Classical Heisenberg spins on the edge-centred cubic lattice, with J₁, J₂, J₃, J₃′ and J₃″

The infinite edge-centred cubic lattice consists of the integer points (x, y, z) with no odd coordinate (type A) or one (type B), with metric R² = x² + y² + z². Each site has a classical unit vector S in three dimensions, and H = Σ J Sᵢ·Sⱼ, counting each pair once, with couplings labelled by symmetry class.

class | R² | example | pairs per site
1 | 1 | (0,0,0) to (1,0,0), A–B | 3/2
2 | 2 | (1,0,0) to (0,1,0), B–B | 3
3 | 4 | (0,1,0) to (2,1,0), B–B, no site at its midpoint | 3/2
3′ | 4 | (0,0,0) to (2,0,0), A–A | 3/4
3″ | 4 | (−1,0,0) to (1,0,0), B–B, a site at its midpoint | 3/4

Bound the ground-state energy per site, E₀, for (J₁, J₂, J₃, J₃′, J₃″) = (10, 8, 2, 1, −2), (6, 4, 1, 1, 2), (−20, 8, −3, 5, 4) and (20, 7, 1, −5, 2).

Decimal bounds are rounded outwards (lower ones down, upper ones up). Gaps come from the printed bounds.

The Luttinger–Tisza method relaxes |S| = 1 on every site to ⟨|S|²⟩ = 1 on average. The energy is then a quadratic form in Fourier modes, so E₀ ≥ min λ(k), where λ is the lowest eigenvalue of Λ = ½ Σ J e^(ik·r), summed over the separations r from one sublattice to another. Here k·r = ux + vy + wz, and the sublattices are those of (0,0,0), (0,0,1), (0,1,0) and (1,0,0). The nonzero upper entries are
Λ₁₁ = J₃′(cos 2u + cos 2v + cos 2w)
Λ₁₂ = J₁ cos w
Λ₁₃ = J₁ cos v
Λ₁₄ = J₁ cos u
Λ₂₂ = J₃(cos 2u + cos 2v) + J₃″ cos 2w
Λ₂₃ = 2J₂ cos v cos w
Λ₂₄ = 2J₂ cos u cos w
Λ₃₃ = J₃(cos 2u + cos 2w) + J₃″ cos 2v
Λ₃₄ = 2J₂ cos u cos v
Λ₄₄ = J₃(cos 2v + cos 2w) + J₃″ cos 2u

Symmetric points of the zone, with some exact eigenvalues, are:
k₁ = (0°, 0°, 0°): 2J₃ + J₃″ − 2J₂ (×2), and two more
k₂ = (90°, 0°, 0°): J₃″ − 2J₂, 2J₃ − J₃″, and two more
k₃ = (90°, 90°, 0°): −J₃″ (×2), and two more
k₄ = (90°, 90°, 90°): −3J₃′, −2J₃ − J₃″ (×3)

For (10, 8, 2, 1, −2), in terms of each class's mean C = ⟨Sᵢ·Sⱼ⟩, the energy per site is E = 15C₁ + 24C₂ + 3C₃ + (3/4)C₃′ − (3/2)C₃″ ≥ −177/4. A squared sum of the spins a, b, c, … of a cluster is never negative, and averaging it over the cluster's symmetry images constrains these means. Brackets give the classes of its pairs. Elaborate squares can do better than simple ones, but are listed only where they match the best bound from λ.
On the tetrahedron a (0,0,0), b (1,0,0), c (0,1,0), d (0,0,1) [ab, ac, ad in class 1; bc, bd, cd in 2], ⟨|a + b + c + d|²⟩ = 4 + 6C₁ + 6C₂, so L₁ = 2 + 3C₁ + 3C₂ ≥ 0.
On the equilateral triangle a (1,0,0), b (0,1,0), c (0,0,1) [all pairs in class 2], ⟨|a + b + c|²⟩ = 3 + 6C₂, so L₂ = 1 + 2C₂ ≥ 0.
On the square a (1,0,0), b (0,1,0), c (2,1,0), d (1,2,0) [ab, ac, bd, cd in 2; ad, bc in 3], ⟨|a + b + c + d|²⟩ = 4 + 8C₂ + 4C₃, so L₃ = 1 + 2C₂ + C₃ ≥ 0. So E + 67/4 = 5L₁ + (3/2)L₂ + 3L₃ + (3/4)(1 + C₃′) + (3/2)(1 − C₃″) ≥ 0.
In floating point, λ = −14, −18, −13.8078, −3 at the symmetric points. The least found is −18, at k₂. That is weaker than the bound so far. The eigenvector at (90°, 0°, 0°) would need |S|² = (0, 2, 2, 0) on the sublattices.
Lyons and Kaplan fix ⟨|S|²⟩ on each type of site, so a shift of Λ’s diagonal that sums to zero costs unit spins nothing. Adding −13/2 on A and 13/6 on B lifts the least λ to −95/6, at k₂ and k₃. A grid of N steps along each reciprocal period misses at most B(2π/N)²/8, where B sums bounds on Λ's second derivatives in those phases. With B = 75/2, the grid N = 8192 (refined only where needed, in interval arithmetic) has the least λ = −95/6, and so proves E₀ ≥ −15.8334, in 2 s.
Coplanar spins at azimuth k·r + φ on the site at r (one φ for each sublattice), with k = (0°, 0°, 0°), φ = (0°, 180°, −79.2°, 79.2°), all at polar angle 90° (as whenever none is given), have C = (−0.208412, −0.434846, 1, 1, 1) and E ≤ −11.3124. Coplanar spins with k = (90°, 90°, 0°), φ = (0°, 180°, 0°, 180°) and polar angles (90°, 90°, 180°, 0°) have C = (−1/3, −1/3, 1/3, −1/3, 1) and E = −55/4. Noncoplanar spins, optimized in the 32-site cell with periods (4,0,0), (0,4,0), (0,0,4) (directions not listed), have C = (−0.277772, −0.384264, −0.231472, −0.333333, 1) and E ≤ −15.8333. So −15.8334 ≤ E₀ ≤ −15.8333. Relative to the size of the upper bound, the gaps were 179% (bonds), 5.8% (squares) and 0.00063% (Lyons–Kaplan, all from the grid and rounding).

For (6, 4, 1, 1, 2), E = 9C₁ + 12C₂ + (3/2)C₃ + (3/4)C₃′ + (3/2)C₃″ ≥ −99/4.
On the centred octahedron a (0,0,−1), b (0,−1,0), c (−1,0,0), d (0,0,0), e (1,0,0), f (0,1,0), g (0,0,1) [ad, bd, cd, de, df, dg in 1; ab, ac, ae, af, bc, be, bg, cf, cg, ef, eg, fg in 2; ag, bf, ce in 3″], ⟨|a + b + c + 2d + e + f + g|²⟩ = 10 + 24C₁ + 24C₂ + 6C₃″, so L₄ = 5 + 12C₁ + 12C₂ + 3C₃″ ≥ 0.
On the tetrahedron a (0,0,0), b (2,0,0), c (1,2,0), d (1,0,2) [ab in 3′; ac, ad, bc, bd in a further class 4, with R² = 5; cd in a further class 6″, with R² = 8], ⟨|a + b − c − d|²⟩ = 4 + 2C₃′ − 8C₄ + 2C₆″, so 2 + C₃′ − 4C₄ + C₆″ ≥ 0. On the octahedron a (1,0,0), b (0,1,0), c (0,0,1), d (2,2,1), e (2,1,2), f (1,2,2) [ab, ac, bc, de, df, ef in 2; ad, ae, bd, bf, ce, cf in a further class 5, with R² = 6; af, be, cd in 6″], ⟨|a + b + c − d − e − f|²⟩ = 6 + 12C₂ − 12C₅ − 6C₆″, so 1 + 2C₂ − 2C₅ − C₆″ ≥ 0. On a (0,0,0), b (1,0,0), c (2,0,0), d (0,1,0), e (2,1,0), f (0,0,1), g (2,0,1) [ab, ad, af, bc, ce, cg in 1; bd, be, bf, bg, df, eg in 2; de, fg in 3; ac in 3′; ae, ag, cd, cf in 4; dg, ef in 5], ⟨|a + 2b + c + d + e + f + g|²⟩ = 10 + 16C₁ + 20C₂ + 4C₃ + 2C₃′ + 8C₄ + 4C₅, so 5 + 8C₁ + 10C₂ + 2C₃ + C₃′ + 4C₄ + 2C₅ ≥ 0. Adding these three cancels C₄, C₅ and C₆″ and leaves 8 + 8C₁ + 12C₂ + 2C₃ + 2C₃′ ≥ 0, or L₅ = 4 + 4C₁ + 6C₂ + C₃ + C₃′ ≥ 0. So E + 25/4 = (3/4)L₃ + (1/2)L₄ + (3/4)L₅ ≥ 0.
Here λ = −4, −6, −6.5208, −4 at the symmetric points. The least found is −6.5208, at k₃. That is weaker than the bound so far. The eigenvector at (90°, 90°, 0°) would need |S|² = (2.17, 1.83, 0, 0) on the sublattices.
Adding 3/4 on A and −1/4 on B lifts the least λ to −25/4, at k₂ and k₃.
Coplanar spins with k = (103.3°, 76.7°, −76.7°), φ = (0°, 180°, 180°, 0°) have C = (−0.2300, 0.0529, −0.8942, −0.8942, −0.8942) and E ≤ −4.7884. Coplanar spins with k = (180°, −90°, 90°), φ = (0°, 180°, 0°, 0°) and polar angles (90°, 180°, 0°, 90°) have C = (−1/3, −1/3, 1/3, −1/3, 1) and E = −21/4. Collinear spins with periods (2,0,2), (2,0,−2), (0,4,0), pointing along [0,1,0] at (0,0,0), (0,0,1), (0,2,0), (2,1,0), (1,2,0), (2,0,1), (3,2,0), (2,3,0); [0,−1,0] at (1,0,0), (0,1,0), (2,0,0), (3,0,0), (0,3,0), (0,2,1), (2,2,0), (2,2,1), have C = (−1/3, −1/3, −1/3, −1/3, 1) and E = −25/4. So E₀ = −25/4. The gaps were 296% (bonds) and 0 (squares).

For (−20, 8, −3, 5, 4), E = −30C₁ + 24C₂ − (9/2)C₃ + (15/4)C₃′ + 3C₃″ ≥ −261/4.
On a (−1,0,0), b (0,0,0), c (1,0,0), d (0,1,0), e (0,0,1) [ab, bc, bd, be in 1; ad, ae, cd, ce, de in 2; ac in 3″], ⟨|a − 2b + c + d + e|²⟩ = 8 − 16C₁ + 10C₂ + 2C₃″, so L₆ = 4 − 8C₁ + 5C₂ + C₃″ ≥ 0.
On the sites of L₁, ⟨|b + c + d − a|²⟩ = 4 − 6C₁ + 6C₂, so L₇ = 2 − 3C₁ + 3C₂ ≥ 0.
On (0,0,0), (1,0,0), (2,0,0) [ab, bc in 1; ac in 3′], L₈ = ⟨|a − b + c|²⟩ = 3 − 4C₁ + 2C₃′ ≥ 0.
On a (0,−1,0), b (−1,0,0), c (0,0,0), d (1,0,0), e (0,1,0), f (0,0,1) [ac, bc, cd, ce, cf in 1; ab, ad, af, be, bf, de, df, ef in 2; ae, bd in 3″], ⟨|a + b − c + d + e + f|²⟩ = 6 − 10C₁ + 16C₂ + 4C₃″, so L₉ = 3 − 5C₁ + 8C₂ + 2C₃″ ≥ 0. So E + 1717/72 = (2/3)L₆ + (34/9)L₇ + (15/8)L₈ + (7/6)L₉ + (9/2)(1 − C₃) ≥ 0.
Here λ = −18, −16.7617, −18.8600, −15 at the symmetric points. The least found is −18.8600, at k₃. With B = 51, the grids N = 8, 64, 8192 each have the least λ = −18.8600, and so prove E₀ ≥ −22.8, −18.922, −18.8601, in 10 s. The eigenvector at (90°, 90°, 0°) would need |S|² = (2.70, 1.30, 0, 0) on the sublattices.
Adding 24/25 on A and −8/25 on B lifts the least λ to −18.3238, at k₃. With B = 51, the grid N = 8192 has the least λ = −18.32378, and so proves E₀ ≥ −18.3238, in 8 s.
Coplanar spins with k = (0°, 0°, 0°), φ = (0°, 0°, −82.8°, 82.8°) have C = (0.4168888, −0.2393056, 1, 1, 1) and E ≤ −15.9999. Coplanar spins with k = (90°, 90°, 0°), φ = (0°, 0°, 0°, 0°) and polar angles (106.3°, 121.9°, 0°, 180°) have C = (0.321054, −1/3, 0.519498, −0.228302, 1) and E ≤ −17.8254. Noncoplanar spins, optimized in the 8-site cell with periods (2,0,0), (0,2,2), (0,2,−2) (directions not listed), have C = (0.238101, −0.414962, 0.659847, −1/3, 1) and E ≤ −18.3214. So −18.3238 ≤ E₀ ≤ −18.3214. The gaps were 256% (bonds), 30% (squares), 2.9% (Luttinger–Tisza) and 0.013% (Lyons–Kaplan).

For (20, 7, 1, −5, 2), E = 30C₁ + 21C₂ + (3/2)C₃ − (15/4)C₃′ + (3/2)C₃″ ≥ −231/4.
On the sites of L₁, L₁₀ = ⟨|2a + b + c + d|²⟩ = 7 + 12C₁ + 6C₂ ≥ 0.
On a (0,0,0), b (1,0,0), c (2,0,0), d (0,1,0), e (1,2,0) [ab, ad, bc in 1; bd, de in 2; be in 3; ac in 3′; ae, cd, ce in 4], ⟨|2a + b − c + d + e|²⟩ = 8 + 6C₁ + 4C₂ + 2C₃ − 4C₃′, so L₁₁ = 4 + 3C₁ + 2C₂ + C₃ − 2C₃′ ≥ 0. So E + 21 = (7/8)L₄ + (5/4)L₁₀ + (3/2)L₁₁ + (3/4)(1 − C₃′) + (9/8)(1 − C₃″) ≥ 0.
Here λ = −33.3599, −24.6703, −17.6556, −4 at the symmetric points. The least found is −33.3599, at k₁. That is weaker than the bound so far. The eigenvector at (0°, 0°, 0°) would need |S|² = (3.1228, 0.2924, 0.2924, 0.2924) on the sublattices.
Adding 2271/100 on A and −757/100 on B lifts the least λ to −19.5700, at k₂. With B = 42, the grid N = 8192 has the least λ = −19.5700, and so proves E₀ ≥ −19.5701, in 1 s. The eigenvector at (90°, 0°, 0°) would need |S|² = (0, 2, 2, 0) on the sublattices.
Coplanar spins with k = (0°, 0°, 0°), φ = (0°, 102.4°, 180°, −102.4°) have C = (−0.476490, −0.159436, 1, 1, 1) and E ≤ −18.3928. Coplanar spins with k = (90°, 0°, 0°), φ = (0°, 0°, 180°, 0°) and polar angles (180°, 78.5°, 78.5°, 0°) have C = (−0.466245, −0.173923, 0.359832, 1, 1) and E ≤ −19.3499. Noncoplanar spins, optimized in the 16-site cell with periods (2,0,0), (0,4,0), (0,0,4) (directions not listed), have C = (−0.460554, −0.181262, 0.223815, 0.990649, 1) and E ≤ −19.5023. So −19.5701 ≤ E₀ ≤ −19.5023. The gaps were 196% (bonds), 7.7% (squares) and 0.35% (Lyons–Kaplan).